Beyond T2 with three-electron density matrices: HGeAs with As–Ge–H at 105°, (6e, 5o)

The model geometry is linear, with these bond lengths in Å: Ge–As 2.09; Ge–H 1.53. From there the angle As–Ge–H is set to 105°. H is the Coulomb Hamiltonian of 6 electrons in the 5 natural orbitals of a ¹A′ CASSCF/cc-pVDZ solution, with 30 inner orbitals (22 a′, 8 a″) kept full. This finite model is defined by its integrals in double precision, and its lower bounds say nothing about the continuum.

Orbitals (Cs labels; main atomic weights):
1 (a′): on As; As 4s 64%, As 4p 25%
2 (a″): π(Ge–As); As 4p 61%, Ge 4p 38%
3 (a′): in-plane π(Ge–As); Ge 4p 42%, As 4p 35%
4 (a′): in-plane π*(Ge–As); As 4p 60%, Ge 4p 26%
5 (a″): π*(Ge–As); Ge 4p 61%, As 4p 38%

The determinant Φ with occupations |22200⟩ lies at −4310.0098 hartree. E is H's lowest singlet eigenvalue, in millihartree (mEh) from there, and −E will be called the correlation energy. How much of the gap that the two-electron conditions leave do the four three-electron conditions close, and which of them matter?

Energy bounds are rounded outwards (lower ones down, upper ones up). The gaps and percentages that follow come from the printed numbers, and are rounded up where marked ≤.

⟨H⟩ is linear in the one- and two-electron density matrices (the moments), so its minimum under conditions that every state obeys is a lower bound, here certified in interval arithmetic. The minimizing moments are called the optimum. With annihilators a, occupations n = a†a and their total N, ⟨B†B⟩ ≥ 0 for any linear combination B of monomials aa (D), a†a† (Q) or a†a (G). For aaa (T1) or a†aa (T2), the three-electron terms cancel in ⟨B†B + BB†⟩ ≥ 0. The moments are spin-invariant, and obey the sum rules ⟨X(N − 6)⟩ = ⟨XS_z⟩ = 0 for X = 1 or a†a.

Full CI (28 ¹A′ functions) gives a state Ψ with the leading weights |22200⟩ 0.865, |22020⟩ 0.058, |21111⟩ 0.038, |20202⟩ 0.024, |20022⟩ 0.0061, |22002⟩ 0.0022. Ψ proves E ≤ −65.1452 and is numerically exact, so a lower bound's gap to that is its own slack. With two-electron moments alone:
conditions | E ≥ | gap | gap over −E | seconds
DQG | −69.89 | 4.7448 | 7.3% | 0.05
DQG+T1 | −67.052 | 1.9068 | 2.9% | 0.07
DQG+T1+T2 | −65.593 | 0.4478 | 0.69% | 0.2

T1 and T2 each ask only that a sum of two squares be positive. With three-electron moments as further unknowns, each square can be held positive alone: ⟨B†B⟩ ≥ 0 for B of type aaa (D3) and a†a†a† (Q3), which add up to T1, and a†aa (E3) and a†a†a (F3), which add up to T2. The sum rules, now also with X = a†a†aa, tie the 20 electron triples to the 15 pairs. The unknowns grow from 106 to 557, and the new conditions are matrices of these sizes, by spatial symmetry.
operators | a′ | a″
D3, Q3, spin 1/2 | 20 | 20
D3, Q3, spin 3/2 | 4 | 6
E3, F3, spin 1/2 | 63 | 62
E3, F3, spin 3/2 | 24 | 26

Each line below adds some of them to DQG+T1+T2. An eigenvalue is the least value of a condition's mean square over B with coefficients of norm 1, and the last column has those below −10⁻⁵ of the conditions left out, at the optimum found. That optimum is uncertified. Its three-electron moments do not enter ⟨H⟩ and need not be unique, so one violated inequality can sometimes be mended at no cost, even where the whole condition cannot.
added | E ≥ | gap over −E | share of the DQG+T1+T2 gap closed | seconds | eigenvalues
D3 and Q3 | −65.520 | 0.58% | 16% | 0.5 | E3 −0.0045, F3 −0.0050
E3 | −65.1554 | 0.016% | 98% | 0.7 | Q3 −0.00015, F3 −0.00026
F3 | −65.1453 | ≤ 0.00016% | 99.98% | 0.6 | –
E3 and F3 | −65.1453 | ≤ 0.00016% | 99.98% | 0.7 | –
all four | −65.1453 | ≤ 0.00016% | 99.98% | 0.7 | –

With D3 and Q3, the optimum violates F3, for example on orbitals 1 [on As], 2 [π(Ge–As)], 3 [in-plane π(Ge–As)], 4 [in-plane π*(Ge–As)] and 5 [π*(Ge–As)]. Take B₁ = a†₂↑a†₅↑a₂↓, B₂ = a†₄↑a†₅↑a₄↓ and B₃ = a†₁↑a†₃↑a₅↓.
rounded mean of | Ψ | optimum
B₁†B₁ = (1−n₂↑)n₂↓(1−n₅↑) = n₂↓ − n₂↑n₂↓ − n₂↓n₅↑ + n₂↑n₂↓n₅↑ | 0.00540 | 0.00581
B₂†B₂ = (1−n₄↑)n₄↓(1−n₅↑) | 0.00134 | 0.00113
B₃†B₃ = (1−n₁↑)(1−n₃↑)n₅↓ | 0.00015 | 0.00017
B₁†B₂ = (1−n₅↑)a†₂↓a†₄↑a₄↓a₂↑ | 0.00266 | 0.00260
B₁†B₃ = a†₂↓a₅↑a₂↑a†₁↑a†₃↑a₅↓ = −a†₁↑a†₂↓a†₃↑a₅↓a₅↑a₂↑ | 0.00000 | −0.00002
B₂†B₃ = a†₄↓a₅↑a₄↑a†₁↑a†₃↑a₅↓ = a†₁↑a†₃↑a†₄↓a₅↓a₅↑a₄↑ | 0.00000 | 0.00055
For B = B₁ − 2B₂ + 2B₃, the last column gives ⟨B†B⟩ = 0.00581 + 4×0.00113 + 4×0.00017 − 4×0.00260 − 4×0.00002 − 8×0.00055 = −0.00387, against 0.00072 in Ψ. T2 lets this pass, because the optimum's ⟨BB†⟩ is about 3.5, which makes up for it. Imposing this 3×3 block alone gives E ≥ −65.518, closing 0.5% of the gap of that rung.

With E3, the optimum violates F3, for example on orbitals 1 [on As], 2 [π(Ge–As)], 3 [in-plane π(Ge–As)], 4 [in-plane π*(Ge–As)] and 5 [π*(Ge–As)]. Take B₁ = a†₃↑a†₄↑a₁↓, B₂ = a†₂↑a†₅↑a₁↓ and B₃ = a†₁↑a†₄↑a₃↓.
rounded mean of | Ψ | optimum
B₁†B₁ = n₁↓(1−n₃↑)(1−n₄↑) = n₁↓ − n₁↓n₃↑ − n₁↓n₄↑ + n₁↓n₃↑n₄↑ | 0.007619 | 0.007616
B₂†B₂ = n₁↓(1−n₂↑)(1−n₅↑) | 0.006800 | 0.006813
B₃†B₃ = (1−n₁↑)n₃↓(1−n₄↑) | 0.000885 | 0.000889
B₁†B₂ = n₁↓a†₂↑a†₅↑a₄↑a₃↑ | −0.006219 | −0.006214
B₁†B₃ = −(1−n₄↑)a†₁↑a†₁↓a₃↓a₃↑ | −0.001397 | −0.001392
B₂†B₃ = a†₁↓a₅↑a₂↑a†₁↑a†₄↑a₃↓ = a†₁↑a†₁↓a†₄↑a₅↑a₃↓a₂↑ | 0.002176 | 0.002224
For B = B₁ + 2B₂ − 3B₃, the last column gives ⟨B†B⟩ = 0.007616 + 4×0.006813 + 9×0.000889 − 4×0.006214 + 6×0.001392 − 12×0.002224 = −0.000323, against 0.000178 in Ψ. T2 lets this pass, because the optimum's ⟨BB†⟩ is about 0.74, which makes up for it. Imposing this 3×3 block alone gives E ≥ −65.1552, closing 2.0% of the gap of that rung.

The optima can be compared with Ψ. In this selection, n with no arrow counts both spins, and S is an orbital's spin.
rounded mean of | Ψ | all four | DQG+T1+T2 | DQG
n₁ | 1.993 | 1.993 | 1.993 | 1.990
n₂ | 1.896 | 1.896 | 1.893 | 1.884
n₃ | 1.826 | 1.826 | 1.826 | 1.817
n₄ | 0.177 | 0.177 | 0.177 | 0.189
n₅ | 0.108 | 0.108 | 0.111 | 0.120
a†₄↑a†₄↓a₃↓a₃↑ | −0.236 | −0.236 | −0.236 | −0.248
a†₅↑a†₅↓a₂↓a₂↑ | −0.163 | −0.163 | −0.166 | −0.177
a†₅↑a†₅↓a₃↓a₃↑ | −0.047 | −0.047 | −0.046 | −0.060
S₄·S₅ | −0.024 | −0.024 | −0.025 | −0.024
S₂·S₅ | −0.013 | −0.013 | −0.013 | −0.016

So −65.1453 ≤ E ≤ −65.1452. The three-electron conditions close the gap to 0.0001 mEh, for 3.5 times the run time.